Certifying the spin gap of a C₁₀H₁₀ hydrocarbon with one hexagon in the extended Hubbard model

The molecule is C₁₀H₁₀, with the SMILES C=CC1=CC(=C)C=CC1=C. Its 10 carbons, numbered in that order, have one π orbital each, and the 10 bonds are 1–2–3–4–5–6, 7–8–9–10, 3–9 and 5–7. The Hamiltonian is H = −t Σ hᵢⱼ + U Σ nᵢ↑nᵢ↓ + V Σ (nᵢ − 1)(nⱼ − 1), where hᵢⱼ = Σσ (c†ᵢσ cⱼσ + h.c.) hops along a bond. Here t = 1, U = 6 and V = 1.5 on the bonds, so energies are in units of t.

For 10 π electrons in this finite lattice model, E(S) is the lowest energy with total spin S. Which spin lies lowest, and by how much?

Bounds are rounded outwards (lower ones down, upper ones up). Gaps and ratios come from the rounded numbers.

The Hückel levels are ±2.268, ±1.574, ±1.328, ±0.730 and ±0.289, so 10 free electrons close a shell below a gap of 0.578. Atom by atom, the frontier orbitals are (0.28, 0.08, −0.25, −0.31, 0.17, 0.57, −0.22, −0.23, 0.15, 0.53) at −0.289 and (0.28, −0.08, −0.25, 0.31, 0.17, −0.57, 0.22, −0.23, −0.15, 0.53) at 0.289. Atoms 1, 3, 5, 8 and 10 form one sublattice, against five in the other, so Ovchinnikov's rule suggests S = 0. The table has the first four of the six possible spins.

S | multiplets | free electrons | E(S) ≤ (Lanczos vector)
0 | 19,404 | −12.38 | −5.129
1 | 29,700 | −11.80 | −4.890
2 | 12,375 | −10.34 | −4.314
3 | 1,925 | −7.68 | −3.267

The trial states suggest Δ = E(1) − E(0) ≈ 0.239, but a positive lower bound on Δ needs a lower bound on E(1) above −5.129. We minimize ⟨H⟩ over moments for which ⟨A†B⟩ is a positive semidefinite matrix, and verify the dual solution in interval arithmetic. The sector enters as ⟨A†Z⟩ = 0 for Z = Σnᵢ − 10 and the total Sᶻ − S and S⁺, which annihilate a multiplet's top state. Moments are averaged over particle–hole conjugation. Rung 0 draws A and B from 1, cᵢσ, nᵢ, nᵢ↑nᵢ↓, cᵢ↑cᵢ↓ and the spins Sᵢ, and each later rung adds a family, all together with adjoints, spin-rotated images and i ↔ j.

rung | added | moments | seconds | E(0) ≥ | E(1) ≥ | Δ ≥ | Δ ≤
0 | – | 215 and 380 | 0.3 | −12.377 | −11.799 | −6.670 | 7.487
1 | nᵢ↓cᵢ↑ on the 10 atoms | 280 and 515 | 0.4 | −7.794 | −7.479 | −2.350 | 2.904
2 | c†ᵢσ cⱼσ′ and cᵢσ cⱼσ′ on the 10 bonds | 591 and 1255 | 2.5 | −6.061 | −5.742 | −0.613 | 1.171
3 | Sᶻᵢcⱼ↑ + S⁻ᵢcⱼ↓ on the 10 bonds | 815 and 1703 | 4.5 | −5.658 | −5.443 | −0.314 | 0.768
4 | nᵢcⱼ↑ on the 10 bonds | 1167 and 2420 | 12 | −5.554 | −5.334 | −0.205 | 0.664
5 | c†ⱼ↓cᵢ↑cᵢ↓ on the 10 bonds | 1647 and 3393 | 29 | −5.462 | −5.254 | −0.125 | 0.572

No rung proves Δ > 0: the last leaves 0.364 between the bounds on E(1), which is 1.5 times the expected gap. The differences of each rung's two lower bounds, 0.315, 0.319, 0.215, 0.220 and 0.208 from rung 1 on, are only estimates. At rung 3, a rotation-invariant mixture with only ⟨S²⟩ ≥ 2 has 815 moments and gives E(1) ≥ −5.667, a loss of 0.224. Keeping Sᶻ = 1 but dropping the condition on S⁺ gives −5.446, a loss of 0.003.

Some uncertified moments at rung 5, beside the trial states', are:

moment | S = 0, optimum | S = 0, trial | S = 1, optimum | S = 1, trial
⟨Sᶻ₁⟩ | 0.000 | 0.000 | 0.122 | 0.097
⟨Sᶻ₂⟩ | 0.000 | 0.000 | −0.004 | −0.036
⟨Sᶻ₃⟩ | 0.000 | 0.000 | 0.064 | 0.081
⟨Sᶻ₄⟩ | 0.000 | 0.000 | 0.114 | 0.092
⟨Sᶻ₅⟩ | 0.000 | 0.000 | −0.027 | −0.042
⟨Sᶻ₆⟩ | 0.000 | 0.000 | 0.327 | 0.380
⟨Sᶻ₇⟩ | 0.000 | 0.000 | 0.075 | 0.059
⟨Sᶻ₈⟩ | 0.000 | 0.000 | 0.066 | 0.068
⟨h₁₂⟩ | 1.188 | 1.236 | 1.090 | 1.184
⟨h₂₃⟩ | 0.690 | 0.601 | 0.765 | 0.654
⟨h₃₄⟩ | 1.032 | 1.066 | 0.876 | 0.832
⟨h₃₉⟩ | 0.726 | 0.639 | 0.793 | 0.801
⟨h₄₅⟩ | 0.812 | 0.694 | 0.895 | 0.893
⟨h₅₆⟩ | 0.962 | 1.057 | 0.772 | 0.716
⟨h₅₇⟩ | 0.769 | 0.667 | 0.849 | 0.823
⟨h₇₈⟩ | 1.102 | 1.143 | 0.978 | 0.969
electrons per orbital at −0.730 | 1.579 | 1.586 | 1.495 | 1.524
electrons per orbital at −0.289 | 1.308 | 1.358 | 1.127 | 1.093
electrons per orbital at 0.289 | 0.692 | 0.642 | 0.873 | 0.907
electrons per orbital at 0.730 | 0.421 | 0.414 | 0.505 | 0.476

For other values of V the first rungs give these lower bounds on Δ.

V | E(0) ≤ | E(1) ≤ | difference | rung 1 | rung 2 | rung 3 | rung 4
0 | −4.168 | −3.975 | 0.193 | −0.706 | −0.616 | −0.156 | −0.134
0.75 | −4.600 | −4.387 | 0.213 | −1.356 | −0.610 | −0.224 | −0.140
3 | −6.857 | −6.559 | 0.298 | −6.031 | −1.145 | −1.145 | −0.779
6 | −31.458 | −25.489 | 5.969 | −2.310 | 3.161 | 3.164 | 4.701